Bottom of the lowest band, from local energies, in a hexagonal lattice with space group P3̄1c

A particle in the infinite continuum has H = −∇² + V, where

V = 2 C₁ − 1.5 C₂
C₁ = [sin x − sin y − sin(x − y)] sin z
C₂ = cos(2x − y + 2z) + cos(x − 2y − 2z) + cos(x + y − 2z)

The coordinates are the phases bᵢ·r of the cell's reciprocal basis, so ∇² = ∂x² + ∂x∂y + ∂y² + 0.5∂z², with energies in units of ħ²b₁²/2m. Reciprocal vectors G = (h, j, l) have integer entries, and |G|² = h² + hj + j² + 0.5l². Bound the least energy E₀, which is measured from V's mean.

Bounds are rounded outwards (lower ones down, upper ones up). Percentages come from the printed numbers.

Term by term V ≥ −(2×3 + 1.5×3) = −10.5, and subdividing the cell proves V ≥ v = −5.26. To improve on E₀ ≥ −5.26, write H = (∇ + ∇S)†·(∇ + ∇S) + ε, with S real and periodic. Here ε = V + ∇²S − |∇S|² is the local energy of exp(−S). The first term is nonnegative and annihilates exp(−S), so min ε ≤ E₀ ≤ max ε (Barta).

Build S from C₁ and C₂. Each symmetrized wave C below has −∇²C = tC, so its coefficient in ∇Cᵢ·∇Cⱼ is that in CᵢCⱼ times (tᵢ + tⱼ − t)/2.

wave | t | size at most
C₁ | 1.5 | 3
C₂ | 5 | 3
C₃ = cos x + cos y + cos(x − y) | 1 | 3
C₄ = cos 2z | 2 | 1
C₅ = cos(2x − y) + cos(x − 2y) + cos(x + y) | 3 | 3
C₆ = [cos x + cos y + cos(x − y)] cos 2z | 3 | 3
C₇ = cos 2x + cos 2y + cos(2x − 2y) | 4 | 3
C₈ = [sin 2x − sin 2y − sin(2x − 2y)] sin z | 4.5 | 3
C₉ = cos(2x − y − 2z) + cos(x − 2y + 2z) + cos(x + y + 2z) | 5 | 3
C₁₀ = [sin x − sin y − sin(x − y)] sin 3z | 5.5 | 3
C₁₁ = [cos 2x + cos 2y + cos(2x − 2y)] cos 2z | 6 | 3
C₁₂ = cos(3x − 2y + z) − cos(3x − y + z) − cos(2x − 3y − z) + cos(2x + y − z) + cos(x − 3y − z) − cos(x + 2y − z) | 7.5 | 6
C₁₃ = [sin 2x − sin 2y − sin(2x − 2y)] sin 3z | 8.5 | 3
C₁₄ = cos 3x + cos 3y + cos(3x − 3y) | 9 | 3
C₁₅ = cos(2x − y − 4z) + cos(x − 2y + 4z) + cos(x + y + 4z) | 11 | 3
C₁₆ = cos(3x − 2y + 3z) − cos(3x − y + 3z) − cos(2x − 3y − 3z) + cos(2x + y − 3z) + cos(x − 3y − 3z) − cos(x + 2y − 3z) | 11.5 | 6
C₁₇ = cos(4x − 2y + 4z) + cos(2x − 4y − 4z) + cos(2x + 2y − 4z) | 20 | 3

C₁² = 3/4 − (1/2) C₃ − (3/4) C₄ + (1/2) C₅ + (1/2) C₆ − (1/4) C₇ − (1/4) C₂ − (1/4) C₉ + (1/4) C₁₁, so |∇C₁|² = 9/8 − (1/2) C₃ − (3/8) C₄ + (1/8) C₇ + (1/4) C₂ + (1/4) C₉ − (3/8) C₁₁
C₁C₂ = −(1/2) C₁ + (1/2) C₈ + (1/2) C₁₀ − (1/4) C₁₂ − (1/2) C₁₃ + (1/4) C₁₆, so ∇C₁·∇C₂ = −(5/4) C₁ + (1/2) C₈ + (1/4) C₁₀ + (1/8) C₁₂ + (1/2) C₁₃ − (5/8) C₁₆
C₂² = 3/2 + C₁₄ + C₁₅ + (1/2) C₁₇, so |∇C₂|² = 15/2 + (1/2) C₁₄ − (1/2) C₁₅ − (5/2) C₁₇

For S = s₁C₁ + s₂C₂, ε has mean −1.125 s₁² − 7.5 s₂², and its terms include C₁ times 2 − 1.5 s₁ + 2.5 s₁s₂ and C₂ times −1.5 − 5 s₂ − 0.25 s₁².

The coefficients 4/3 and −0.3 would make ∇²S cancel V. Tuned for a term-by-term estimate, S = 0.15 C₁ − 0.3 C₂ gives
ε = −0.7003125 + 1.6625 C₁ − 0.005625 C₂ + 0.01125 C₃ + 0.0084375 C₄ − 0.0028125 C₇ + 0.045 C₈ − 0.005625 C₉ + 0.0225 C₁₀ + 0.0084375 C₁₁ + 0.01125 C₁₂ + 0.045 C₁₃ − 0.045 C₁₄ + 0.045 C₁₅ − 0.05625 C₁₆ + 0.225 C₁₇.
The waves add up to at most 6.785 in size, so E₀ ≥ −7.49, which is no better than v.

Tuned for the true minimum, S = 0.55 C₁ − 0.23 C₂ gives
ε = −0.7370625 + 0.85875 C₁ − 0.425625 C₂ + 0.15125 C₃ + 0.1134375 C₄ − 0.0378125 C₇ + 0.1265 C₈ − 0.075625 C₉ + 0.06325 C₁₀ + 0.1134375 C₁₁ + 0.031625 C₁₂ + 0.1265 C₁₃ − 0.02645 C₁₄ + 0.02645 C₁₅ − 0.158125 C₁₆ + 0.13225 C₁₇.
Subdivision proves −2.27 ≤ ε ≤ 4.2 everywhere.

Since min ε is concave in S, it can be maximized numerically, and then proved by subdivision. The listed waves join S in order of their terms' sizes in the last ε above. The shortfall is measured from the upper end of −1.6948 ≤ E₀ ≤ −1.6947, which Ritz's method and a Schur complement give in 485 fully symmetric functions (the ground state is positive, so it has that symmetry).

waves in S | rounded coefficients of C₁, C₂ | E₀ ≥ | relative shortfall | time
C₁ and C₂ | 0.54, −0.22 | −2.255 | 33% | 0.5 s
+ C₃, C₁₆ | 0.55, −0.22 | −2.184 | 29% | 0.97 s
+ C₈, C₁₃, C₁₇ | 0.60, −0.24 | −2.026 | 20% | 0.7 s
+ C₄, C₉, C₁₀, C₁₁, C₁₂ | 0.67, −0.26 | −1.866 | 10% | 1.1 s
+ C₅, C₆, C₇, C₁₄, C₁₅ | 0.69, −0.26 | −1.837 | 8.4% | 0.8 s
+ 17 more from the previous row's ε | 0.75, −0.28 | −1.772 | 4.6% | 1.8 s

Add one wave to C₁ and C₂ and optimize again, for six of the 15 others. C₃ with a rounded coefficient of 0.049 gives E₀ ≥ −2.187 (removing 12% of the shortfall), C₈ with −0.0094 gives −2.228 (4.8%), C₁₃ with 0.0079 gives −2.237 (3.2%) and C₁₇ with 0.0020 gives −2.224 (5.5%). C₁₁ and C₁₆ each remove little or nothing.

Second-order perturbation theory gives −2²×(3/4)/1.5 − 1.5²×(3/2)/5 ≈ −2.675, which is provably too low, by about 58% of |E₀|.